Choosing N-representability conditions beyond P, Q and G: 9 electrons in 8 orbitals of H₃C···Cl···NH₂ with Cl 2.47 Å from C and 1.96 Å from N

The reacting complex H₃C···Cl···NH₂, with Cl 2.47 Å from C and 1.96 Å from N, in a straight line. Bond lengths in Å: C–H3, C–H4 1.08. We keep 9 electrons in 8 atom-centred combinations of ROHF/def2-SVP orbitals of the doublet, and freeze the other 26. They are 1 = sp(C→H3), 2 = s(H3), 3 = sp(C→H4), 4 = s(H4), 5 = p(Cl→N), 6 = sp(N→Cl), 7 = sp(N), 8 = sp(C).

H = Σ h_pq E_pq + ½ Σ (pq|rs)(E_pq E_rs − δ_qr E_ps), where E_pq = a_p†a_q + b_p†b_q, and a and b annihilate up and down electrons. Our bounds are for this finite model, defined by these rounded integrals, with h_pq = h_qp, (pq|rs) = (qp|rs) = (rs|pq) and all others zero. Repulsion integrals under 6 were replaced by their mean field. All energies are in millihartree.
h11 = −3024, h22 = −2352, h33 = −3023, h44 = −2352, h55 = −2488, h66 = −2756, h77 = −2720, h88 = −2831, h12 = −404, h13 = −127, h14 = −74, h15 = 13, h16 = −3, h17 = 1, h18 = −33, h23 = −74, h24 = −32, h25 = 12, h26 = −3, h27 = −2, h28 = −2, h34 = −404, h35 = 13, h36 = −3, h37 = 1, h38 = −33, h45 = 12, h46 = −4, h47 = −2, h48 = −2, h56 = −178, h57 = −62, h58 = 73, h67 = −140, h68 = 22, h78 = −7
(11|11) = 798, (11|22) = 499, (11|33) = 635, (11|44) = 374, (11|55) = 202, (11|66) = 125, (11|77) = 116, (11|88) = 577, (22|22) = 802, (22|33) = 374, (22|44) = 265, (22|55) = 166, (22|66) = 112, (22|77) = 106, (22|88) = 359, (33|33) = 797, (33|44) = 499, (33|55) = 202, (33|66) = 125, (33|77) = 116, (33|88) = 577, (44|44) = 802, (44|55) = 166, (44|66) = 112, (44|77) = 106, (44|88) = 359, (55|55) = 596, (55|66) = 362, (55|77) = 293, (55|88) = 241, (66|66) = 773, (66|77) = 630, (66|88) = 140, (77|77) = 750, (77|88) = 128, (88|88) = 604
(12|12) = 16, (13|13) = 62, (14|14) = 7, (18|18) = 57, (23|23) = 7, (28|28) = 7, (34|34) = 16, (38|38) = 57, (48|48) = 7, (56|56) = 11, (67|67) = 62
(11|12) = 8, (11|13) = 26, (11|14) = 22, (11|18) = 7, (11|23) = 6, (11|24) = −6, (11|34) = −20, (11|38) = −25, (11|48) = 15, (11|56) = −7, (11|68) = −9, (22|12) = 28, (22|13) = 23, (22|14) = 14, (22|23) = −20, (22|24) = −7, (22|28) = −24, (22|34) = −7, (22|38) = −22, (33|12) = −20, (33|13) = 26, (33|14) = 6, (33|18) = −25, (33|23) = 22, (33|24) = −6, (33|28) = 15, (33|34) = 8, (33|38) = 7, (33|56) = −7, (33|68) = −9, (44|12) = −7, (44|13) = 23, (44|14) = −20, (44|18) = −22, (44|23) = 14, (44|24) = −7, (44|34) = 28, (44|48) = −24, (55|13) = −6, (55|18) = 14, (55|28) = 7, (55|38) = 14, (55|48) = 7, (55|56) = 12, (55|57) = −9, (55|58) = 11, (55|67) = 30, (66|57) = 6, (66|58) = 11, (66|67) = 38, (66|68) = −8, (77|56) = −12, (77|57) = 10, (77|58) = 8, (77|67) = 17, (77|68) = −7, (88|12) = −12, (88|13) = −6, (88|14) = 15, (88|18) = 20, (88|23) = 15, (88|28) = 13, (88|34) = −12, (88|38) = 20, (88|48) = 13, (88|56) = −9, (88|67) = 7, (88|68) = −9
(12|13) = 6, (13|14) = −6, (13|18) = −10, (13|23) = −6, (13|34) = 6, (13|38) = −10, (14|18) = 6, (18|38) = 13, (18|48) = 6, (23|38) = 6, (28|38) = 6, (56|67) = 6

How cheaply can we bound the energy E of the lowest doublet to within 0.5? The variational 2-RDM (two-electron reduced density matrix) lower bound, or bootstrap, is a semidefinite program. Its unknowns are the one- and two-body moments (expectation values), and it minimizes ⟨H⟩ under conditions that the true state meets. The moments that it finds, the minimizer, need not be those of any state. They can be taken real, and averaged over spin rotations. For an open shell, averaging over rotations makes the program smaller but the bound weaker. We start with the sum rules ⟨N⟩ = 9, ⟨E_pq N⟩ = 9⟨E_pq⟩ and ⟨S²⟩ = ¾, and with ⟨O†O⟩ ≥ 0 for every O that removes two electrons (the P condition), adds two (Q) or moves one (G). At each step we try further conditions, going on to larger ones, up to a limit, if none gains much. We shortlist them by their results, and from that list keep the cheapest that meets the target, or else the cheapest that gains at least nine tenths as much as the best.

For orbital 1, say, α1 = a1†a1, β1 = b1†b1, α1′ = 1 − α1, n1 = E11, q1 = n1 − 1, and S1 is its spin. A configuration lists the number of electrons in each orbital. The upper bound comes from a trial state, here the lowest doublet eigenvector, at −15954.11. Its main configurations, with their weights rounded down, are 11111121 20.8%, 20111121 9.3%, 11201121 9.3%, 11021121 5.6%, 02111121 5.6%, 11112021 5.6%. Numbers are computed in floating point unless they are called proved. Proved bounds are rounded outwards. Unproved energies and gains can be off by 1 in their last digit, as we round them so that they add up. Working uses the printed numbers, an expectation value given without working uses the unrounded moments, and a 0 may be a small number rounded.

Step 1. P, Q and G give −15962.71, which leaves a gap of 8.60. We show a few of the moments, rounded, in units of 10⁻⁴. We mostly pick ones that differ a lot from the trial state's, or that a test below depends on.
moment | meaning | trial state | minimizer
q5q8 | excess electrons in p(Cl→N) times excess electrons in sp(C) | −579 | −615
S1·S8 | spin correlation of sp(C→H3) and sp(C) | 217 | 405
S3·S4 | spin correlation of sp(C→H4) and s(H4) | −4314 | −4389
S3·S8 | spin correlation of sp(C→H4) and sp(C) | 217 | 405
S5·S8 | spin correlation of p(Cl→N) and sp(C) | −1042 | −1263
E31 | an electron from sp(C→H3) to sp(C→H4) | −146 | −135
E85 | an electron from p(Cl→N) to sp(C) | −2955 | −3151
Against the trial state, the minimizer changes the terms of H that move no electrons by −11.2. Among the others, it saves most on moving an electron from p(Cl→N) to sp(C) (−4.2).

Erdahl's T1 condition is ⟨O†O + OO†⟩ ≥ 0 for any sum O of products of three annihilators. The three-body terms cancel. T2 is like T1, but for products of a creator followed by two annihilators. The negative eigenvalues of the whole T1 matrix, over spin orbitals, add up to −2302 in those units, with most weight on products of the orbitals 568 (8%), 348 (6%), 128 (6%) and 688 (3%). Those of T2 add up to −10135, led by 6†56 (2%), 5†56 (2%), 6†68 (2%) and 8†56 (2%).

To find the numbered tests, we scan thousands of simple inequalities at the minimizer, and pick a few that it breaks, favouring short ones with a large estimated gain.

(1) X = α5 + α6 + α8 − α7′ − 1 takes integer values, so X(X − 1) ≥ 0.
⟨½X(X − 1)⟩ = ⟨1 − α5 − α6 + 2 α7′ − α8 + α5α6 − α5α7′ + α5α8 − α6α7′ + α6α8 − α7′α8⟩ = 10000 − 5426 − 4912 + 2(72) − 4716 + 468 − 46 + 1996 − 61 + 2574 − 48 = −27, which is impossible. The trial state gives 2.5.

(2) This tests the spins and occupations of sp(C→H4), s(H4) and sp(C) with the T1 operators u = a3a4b8, v = a3b4a8 and w = a2b2a3, writing (u,v) for ⟨u†v + vu†⟩.
(u,u) = ⟨α3α4β8 + α3′α4′β8′⟩ = ⟨1 − α3 − α4 − β8 + α3α4 + α3β8 + α4β8⟩ = 10000 − 5525 − 4484 − 4716 + 20 + 2432 + 2271 = −2, which is already impossible
(v,v) = ⟨α3β4α8 + α3′β4′α8′⟩ = ⟨1 − α3 − β4 − α8 + α3β4 + α3α8 + β4α8⟩ = 10000 − 5525 − 4484 − 4716 + 2945 + 2701 + 2271 = 3192
(w,w) = ⟨α2β2α3 + α2′β2′α3′⟩ = ⟨1 − α2 − β2 − α3 + α2β2 + α2α3 + β2α3⟩ = 10000 − 4482 − 4482 − 5525 + 1535 + 2498 + 2557 = 2101
(u,v) = ⟨−a4†b8†b4a8⟩ = −261
(u,w) = ⟨a4†b8†b2a2⟩ = −101
(v,w) = ⟨−a8†b4†b2a2⟩ = 101
For O = 20u + 2v + w, (O,O) = 400(−2) + 4(3192) + 2101 + 80(−261) + 40(−101) + 4(101) = −10447, which is impossible. The trial state gives 6957. Mixing in 10447/17404 ≈ 60% of the trial state would repair it, so alone it can close at most that much of the gap.

T2′ extends T2 by letting each of its two squares add its own single annihilators, on any of the same orbitals, to O. Braces limit O to some orbitals. Three sets in braces give the orbitals for each of O's three factors. Doublet or quartet limits O to that spin. We can ask that a few orbitals have a positive reduced density matrix, with only the electron numbers and spins that the other orbitals can complete. Its higher moments are new unknowns, shared with any other condition on those orbitals.
A condition's cost is its number of Lagrange multipliers: one for an equation or inequality, and r(r + 1)/2 for each spin block with r rows, which makes 6304 for P, Q and G. Its least eigenvalue is that of its matrix at the current minimizer, in the moments' units, with a row for each distinct product of operators. Its gain is the rise in the bound when we add it and solve again. A density matrix has a row for each allowed state. Higher moments are chosen to make the least eigenvalue as large as possible, even where kept conditions share them.
To search for good orbitals for a type of condition, we estimate the gains of many choices, solve with up to three of the most promising, and list the best. Other candidates may just take the orbitals of a numbered test. In all we solve with 11 conditions, and list 8.
condition | cost | least eigenvalue | gain
(2) alone | 1 | – | 0.49
(1) alone | 1 | – | 0.15
T1 on {3}{2,4}{2,8} | 34 | −51 | 0.63
T2′ on {8}†{3}{1,4,8} | 111 | −37 | 0.29
quartet T1 on {1,2,3,4,5,8} | 210 | −11 | 0.18
T2 on {1,2,8}†{1,2}{1,8} | 276 | −54 | 0.90
quartet T2 on {1,2,4,8}†{1,3,4}{2,3,4} | 300 | −14 | 0.23
density matrices of {1,2,8}, {3,4,8} and {5,6,8} | 315 | −5.4 | 2.93
We keep the density matrices of {1,2,8}, {3,4,8} and {5,6,8}, and the gap falls to 5.67.

Step 2.
moment | meaning | trial state | minimizer
S2·S8 | spin correlation of s(H3) and sp(C) | −229 | −279
S4·S8 | spin correlation of s(H4) and sp(C) | −228 | −280
S5·S8 | spin correlation of p(Cl→N) and sp(C) | −1042 | −1137
E85 | an electron from p(Cl→N) to sp(C) | −2955 | −3109
E41E32 | electrons from sp(C→H3) to s(H4) and from s(H3) to sp(C→H4) | 98 | 168

The negative eigenvalues of T1 add up to −1725, led by 348 (6%), 128 (6%), 568 (4%) and 346 (3%). Those of T2 add up to −7845, led by 8†34 (2%), 8†12 (2%), 2†34 (1%) and 4†12 (1%).

(3) X = α1 + α2 + α3 + α4 + α8 − 2 takes integer values, so X(X − 1) ≥ 0.
⟨½X(X − 1)⟩ = ⟨3 − 2 α1 − 2 α2 − 2 α3 − 2 α4 − 2 α8 + α1α2 + α1α3 + α1α4 + α1α8 + α2α3 + α2α4 + α2α8 + α3α4 + α3α8 + α4α8⟩ = −7, which is impossible. The trial state gives 4.2. So alone it can close at most 7/11.2 ≈ 62% of the gap.

(4) This tests the amplitude for moving two electrons from sp(C→H3) and s(H3) to sp(C→H4) and s(H4) with the T1 operators u = a1a2a8 and v = a3a4a8.
(u,u) = ⟨α1α2α8 + α1′α2′α8′⟩ = ⟨1 − α1 − α2 − α8 + α1α2 + α1α8 + α2α8⟩ = 0
(v,v) = ⟨α3α4α8 + α3′α4′α8′⟩ = ⟨1 − α3 − α4 − α8 + α3α4 + α3α8 + α4α8⟩ = 0
(u,v) = ⟨a3†a4†a2a1⟩ = −6
For O = u + v, (O,O) = 0 + 0 + 2(−6) = −12, which is impossible. The trial state gives 6. So alone it can close at most 12/18 ≈ 67% of the gap.

We solve with 18 conditions, and list 12.
condition | cost | least eigenvalue | gain
(4) alone | 1 | – | 0.12
(3) alone | 1 | – | 0.06
T1 on {3,4,6} | 37 | −0.34 | 0.00
doublet T1 on {1,3}{2,4}{4,8} | 105 | −15 | 0.23
quartet T1 on {1,2,3,4,5,8} | 210 | −13 | 0.58
T2 on {1,2,8}†{1,2}{1,8} | 276 | 0.09 | 0.00
quartet T2 on {1,2,4,8}†{1,3,4}{2,3,4} | 300 | −9.8 | 0.08
density matrices of {1,2,5}, {3,4,5} and {3,4,6} | 315 | −0.69 | 0.08
density matrices of {1,2,5}, {1,2,6}, {3,4,5} and {3,4,6} | 420 | −0.69 | 0.11
doublet T1 on {1,2,3}{1,2,4,8}{1,3,4,8} | 741 | −31 | 1.14
T1 on {1,2,3,4,8} | 875 | −31 | 1.36
T2 on {1,2,3,4,8}†{1,2}{1,2,8} | 940 | −14 | 0.25
The last addition has raised the gain of quartet T1 on {1,2,3,4,5,8} from 0.18 to 0.58. We keep T1 on {1,2,3,4,8}, and the gap falls to 4.31.

Step 3.
moment | meaning | trial state | minimizer
q1q8 | excess electrons in sp(C→H3) times excess electrons in sp(C) | −158 | −202
S2·S8 | spin correlation of s(H3) and sp(C) | −229 | −291
S4·S8 | spin correlation of s(H4) and sp(C) | −228 | −292
E57 | an electron from sp(N) to p(Cl→N) | 125 | 169
E85 | an electron from p(Cl→N) to sp(C) | −2955 | −3095

The negative eigenvalues of T1 add up to −1268, led by 568 (5%), 348 (5%), 128 (5%) and 126 (4%). Those of T2 add up to −5835, led by 6†56 (1%), 6†68 (1%), 8†12 (1%) and 8†34 (1%).

(5) This tests the amplitude for moving an electron from sp(C→H3) to p(Cl→N) with the T1 operators u = a1a2a8, v = a3a4a8 and w = a2a5a8.
(u,u) = ⟨α1α2α8 + α1′α2′α8′⟩ = ⟨1 − α1 − α2 − α8 + α1α2 + α1α8 + α2α8⟩ = 4
(v,v) = ⟨α3α4α8 + α3′α4′α8′⟩ = ⟨1 − α3 − α4 − α8 + α3α4 + α3α8 + α4α8⟩ = 4
(w,w) = ⟨α2α5α8 + α2′α5′α8′⟩ = ⟨1 − α2 − α5 − α8 + α2α5 + α2α8 + α5α8⟩ = 1900
(u,v) = ⟨a3†a4†a2a1⟩ = −4
(u,w) = ⟨a5†a1 − a5†a1α2 − a5†a1α8⟩ = −89
(v,w) = ⟨a2†a5†a4a3⟩ = 0
For O = 20u + 12v + w, (O,O) = 400(4) + 144(4) + 1900 + 480(−4) + 40(−89) + 24(0) = −1404, which is impossible. The trial state gives 1691. So alone it can close at most 1404/3095 ≈ 45% of the gap.

We solve with 24 conditions, and list 12. From a long list like this one we also drop some at random, but never the best of all.
condition | cost | least eigenvalue | gain
(5) alone | 1 | – | 0.04
(5) with any coefficients | 6 | −2.6 | 0.08
T1 on {5,6,7,8} | 220 | −6.9 | 0.04
quartet T2 on {3,4,6,8}†{2,4,8}{3,4,8} | 300 | −2.7 | 0.02
T2′ on {3,4,6} | 606 | −3.6 | 0.00
doublet T1 on {1,2,3}{1,2,4,8}{1,3,4,8} | 741 | 0 | 0.00
quartet T2 on {1,2,3,4}†{1,3,4,6,8}{2,3,4,6,8} | 1830 | −18 | 0.32
T2′ on {1,2,3,4,8}†{3,8}{1,4,8} | 2470 | −6.6 | 0.20
T1 on {1,2,3,4,5,8} | 2695 | −26 | 0.95
doublet T1 on {1,2,3,4,8}{1,2,3,4,8}{2,3,4,5,6,8} | 4095 | −30 | 1.00
T1 on {1,2,3,4,8}{1,2,3,4,8}{2,3,4,5,6,8} | 4560 | −30 | 1.16
quartet T2 on {1,2,3,4,8}†{1,2,3,4,6,8}{2,3,4,5,6,8} | 5565 | −28 | 1.01
The last addition has cut the gain of doublet T1 on {1,2,3}{1,2,4,8}{1,3,4,8} from 1.14 to 0.00. We keep T1 on {1,2,3,4,8}{1,2,3,4,8}{2,3,4,5,6,8}, and the gap falls to 3.15.

Step 4.
moment | meaning | trial state | minimizer
S1·S4 | spin correlation of sp(C→H3) and s(H4) | −98 | −146
S2·S3 | spin correlation of s(H3) and sp(C→H4) | −98 | −146
S2·S8 | spin correlation of s(H3) and sp(C) | −229 | −282
E67 | an electron from sp(N) to sp(N→Cl) | 262 | 282
E85 | an electron from p(Cl→N) to sp(C) | −2955 | −3084
Against the trial state, the minimizer changes the terms of H that move no electrons by −3.2. Among the others, it saves most on moving an electron from p(Cl→N) to sp(C) (−2.7).

The negative eigenvalues of T1 add up to −493, led by 568 (12%), 688 (6%), 588 (6%) and 127 (4%). Those of T2 add up to −2555, led by 6†56 (2%), 6†68 (2%), 5†66 (2%) and 5†56 (2%).

We solve with 15 conditions, and list 11.
condition | cost | least eigenvalue | gain
density matrix of {1,3,4,8} | 944 | −0.11 | 0.33
quartet T1 | 1596 | −12 | 0.08
quartet T2 on {1,2,3,4,5,7,8}†{1,3,4,5,8}{2,3,4,5,8} | 5565 | −9.6 | 0.41
quartet T2 on {1,2,3,4,8}†{1,2,3,4,6,8}{2,3,4,5,6,8} | 5565 | −7.6 | 0.33
T2 on {1,2,3,4,5}†{1,4,8}{1,2,3,8} | 6085 | −5.8 | 0.12
T1 on {1,3,4,5,6,7,8} | 6958 | −25 | 0.34
quartet T2 on {1,2,3,4,8}†{1,3,4,5,6,7,8}{2,3,4,5,6,7,8} | 9870 | −8.8 | 0.37
T2′ on {1,2,3,4,8} | 10455 | −14 | 0.65
T2′ on {3,4,5,6,8}†{1,4,6,8}{3,5,6,8} | 13773 | −36 | 0.13
all of T1 | 15792 | −29 | 0.67
T2′ on {1,2,3,4,7,8}†{2,4,8}{1,3,4,6,8} | 17163 | −20 | 0.89
We keep T2′ on {1,2,3,4,7,8}†{2,4,8}{1,3,4,6,8}, and the gap falls to 2.26.

Step 5.
moment | meaning | trial state | minimizer
q6q8 | excess electrons in sp(N→Cl) times excess electrons in sp(C) | −168 | −195
S4·S6 | spin correlation of s(H4) and sp(N→Cl) | −25 | −3
S5·S8 | spin correlation of p(Cl→N) and sp(C) | −1042 | −1120
E57 | an electron from sp(N) to p(Cl→N) | 125 | 177
E85 | an electron from p(Cl→N) to sp(C) | −2955 | −3072

The negative eigenvalues of T1 add up to −534, led by 568 (13%), 688 (6%), 588 (6%) and 455 (3%). Those of T2 add up to −2612, led by 6†56 (3%), 5†56 (2%), 6†68 (2%) and 5†66 (2%).

(6) This tests the amplitude for moving an electron from sp(N) to p(Cl→N) with the T1 operators u = a5a6a8, v = a1a5a6 and w = a6a7a8.
(u,u) = ⟨α5α6α8 + α5′α6′α8′⟩ = ⟨1 − α5 − α6 − α8 + α5α6 + α5α8 + α6α8⟩ = 6
(v,v) = ⟨α1α5α6 + α1′α5′α6′⟩ = ⟨1 − α1 − α5 − α6 + α1α5 + α1α6 + α5α6⟩ = 328
(w,w) = ⟨α6α7α8 + α6′α7′α8′⟩ = ⟨α7′ − α6α7′ + α6α8 − α7′α8⟩ = 2504
(u,v) = ⟨−a8†a1 + a8†a1α5 + a8†a1α6⟩ = −28
(u,w) = ⟨a5†a7 − a5†a7α6 − a5†a7α8⟩ = −156
(v,w) = ⟨a1†a5†a8a7⟩ = 11
For O = 17u + v + w, (O,O) = 289(6) + 328 + 2504 + 34(−28) + 34(−156) + 2(11) = −1668, which is impossible. The trial state gives 2578. So alone it can close at most 1668/4246 ≈ 39% of the gap.

We solve with 8 conditions, and list 7.
condition | cost | least eigenvalue | gain
(6) alone | 1 | – | 0.02
T1 on {6}{1,8}{5,7} | 46 | −6.0 | 0.02
doublet T1 on {7,8}{1,2,3,4,5,8}{1,2,3,4,5,6,7} | 4560 | −28 | 0.14
quartet T2 on {2,3,4,5,6,7,8}†{1,4,5,6,7,8}{2,4,5,6,7,8} | 10878 | −22 | 0.32
all of T1 | 15792 | −35 | 0.48
quartet T2 | 25200 | −29 | 0.47
T2 on {1,2,3,4,5,6,7,8}†{5,6,7,8}{1,3,5,7,8} | 37204 | −39 | 0.67
We keep T2 on {1,2,3,4,5,6,7,8}†{5,6,7,8}{1,3,5,7,8}, and the gap falls to 1.59.

Step 6.
moment | meaning | trial state | minimizer
S3·S6 | spin correlation of sp(C→H4) and sp(N→Cl) | 27 | 13
S4·S6 | spin correlation of s(H4) and sp(N→Cl) | −25 | −12
S5·S8 | spin correlation of p(Cl→N) and sp(C) | −1042 | −1084
E81 | an electron from sp(C→H3) to sp(C) | 497 | 512
E85 | an electron from p(Cl→N) to sp(C) | −2955 | −3019

The negative eigenvalues of T1 add up to −108, led by 568 (6%), 688 (6%), 556 (4%) and 668 (4%). Those of T2 add up to −472, led by 5†68 (3%), 6†56 (3%), 8†12 (2%) and 6†12 (2%).

condition | cost | least eigenvalue | gain
density matrices of {1,2,3,8} and {5,6,7,8} | 1888 | −0.08 | 0.15
doublet T1 | 14196 | −11 | 0.11
all of T1 | 15792 | −11 | 0.12
T2 on {1,2,3,4,5,6,7,8}†{1,2,3,4,5,6,8}{1,2,3,4,5,6,8} | 91224 | −11 | 0.16
We keep the density matrices of {1,2,3,8} and {5,6,7,8}, and the gap falls to 1.44.

In one more step we solve with 3 conditions, but the one that we would keep narrows the gap by only 10%. We stop without it.

These six additions cost 62005, and fall short of the target. Leaving out each addition in turn would lose 0.00, 0.00, 0.14, 0.62, 0.38 and 0.15. For comparison, P, Q and G would leave 2.83 with all of T1 at a cost of 15792, or 0.26 with all of T2′ at a cost of 164856.

For the member of the multiplet with Sz = S, which S₊ annihilates, instead of the average over rotations, P, Q and G alone would cost 18200 and leave an energy gap of 4.00.

For the conditions that we kept, the Lagrange multipliers write H as a constant plus terms with nonnegative expectation values (a sum-of-squares certificate, too long to print). Rounding them and the trial state, checking in exact arithmetic and rounding the result outwards proves −15955.56 ≤ E ≤ −15954.11.
Evaluating the certificate in the trial state shows where the remaining gap is, rounded so as to add up: 0.03 in P, 0.04 in Q, 0.44 in G, 0.16 in T1 on {1,2,3,4,8}{1,2,3,4,8}{2,3,4,5,6,8}, 0.24 in T2′ on {1,2,3,4,7,8}†{2,4,8}{1,3,4,6,8}, 0.39 in T2 on {1,2,3,4,5,6,7,8}†{5,6,7,8}{1,3,5,7,8} and 0.14 in the density matrices of {1,2,3,8} and {5,6,7,8}. The other conditions have under 0.01 each.